Rydberg blockade on a ring of 22, at detuning Δ = 0

22 atoms are numbered around a ring, and first and second neighbours are blockaded. No such pair may be doubly excited. In units of half the Rabi frequency, H = −Σ σˣᵢ − Δk on the allowed configurations, where k counts excited atoms and Δ = 0. Bound the lowest energy E₀.

Bounds, including those on Hψ/ψ, ⟨k⟩ and the cliques' levels, are rounded outwards (lower ones down, upper ones up). Widths come from the printed bounds.

Keeping the blockade only inside the cliques {1}, {2,3,4}, {5,6,7}, {8,9,10}, {11,12,13}, {14,15,16}, {17,18,19}, {20,21,22} enlarges the space, which can only lower the energy. Each clique is then a superatom whose drive grows as √size, with lowest level −√3 > −1.733 and −√1 = −1, so E₀ ≥ −7×1.733 − 1 = −13.131.

Off-diagonal elements are ≤ 0, so E₀ ≥ min Hψ/ψ for any ψ > 0 (Barta). The N(k) configurations with k excitations leave at most F(k) atoms free to be excited. Take ψ = 0.56ᵏ. Then Hψ/ψ (last column) is lowest for an excited set that leaves the most free:
k | N | such a set | its free atoms | F | −k/0.56 − 0.56F ≥
0 | 1 | {} | {1…22} | 22 | −12.32
1 | 22 | {1} | {4…20} | 17 | −11.31
2 | 187 | {1,4} | {7…20} | 14 | −11.42
3 | 770 | {1,4,7} | {10…20} | 11 | −11.52
4 | 1573 | {1,4,7,10} | {13…20} | 8 | −11.63
5 | 1452 | {1,4,7,10,13} | {16…20} | 5 | −11.73
6 | 462 | {1,4,7,10,13,16} | {19,20} | 2 | −11.84
7 | 22 | {1,4,7,10,13,16,19} | {} | 0 | −12.5
So this ψ gives E₀ ≥ −12.50. From above, ψ = 0.5ᵏ weights the rows by N×0.25ᵏ ≈ 1, 5.50, 11.7, 12.0, 6.14, 1.42, 0.113, 0.00134. The unrounded weights give ⟨k⟩ ≥ 2.568, so E₀ ≤ −(2/0.5)⟨k⟩ ≤ −10.27.

Now let ψ be any function of k. Barta gives E₀ ≥ −11.57 if every ratio r(k) = ψ(k+1)/ψ(k) has F(k)r(k) ≤ 11.57 − k/r(k−1). Rounding each down:
  r(0) = 11.57/22 → 0.525
  r(1) = (11.57 − 1/0.525)/17 → 0.568
  r(2) = (11.57 − 2/0.568)/14 → 0.574
  r(3) = (11.57 − 3/0.574)/11 → 0.576
  r(4) = (11.57 − 4/0.576)/8 → 0.578
  r(5) = (11.57 − 5/0.578)/5 → 0.583
  r(6) = (11.57 − 6/0.583)/2 → 0.639
and finally 11.57 − 7/0.639 ≈ 0.62 ≥ 0. This is a tridiagonal eigenproblem with squared off-diagonals (k+1)F(k) = 22, 34, 42, 44, 40, 30, 14. Rayleigh's upper bound replaces F(k) by its mean (k+1)N(k+1)/N(k), giving 22, 2²×187/22 ≈ 34.0, 3²×770/187 ≈ 37.1, 4²×1573/770 ≈ 32.7, 5²×1452/1573 ≈ 23.1, 6²×462/1452 ≈ 11.5, 7²×22/462 ≈ 2.33.

Barta's and Rayleigh's bounds, each optimized separately, with parameters counted after symmetry and widths relative to the 10.3284 that driving provably gains:
  ψ(k), from the two tridiagonal eigenvalues (7 parameters): [−11.5609, −10.2820], 12%
  × a factor per free atom (8 parameters): [−10.5067, −10.3250], 1.8%
  × pair factors at distance 2 in the blockade graph (9 parameters): [−10.4215, −10.3258], 0.93%
  eigenvector (all 4489 configurations): [−10.3285, −10.3284]

Eigenvectors also give E₀ ≥ −9.6976 at Δ = −0.25 and −11.0124 at 0.25. By concavity in Δ, the ground state's ⟨k⟩ lies between 4(10.3284 − 9.6976) = 2.5232 and 4(11.0124 − 10.3284) = 2.736.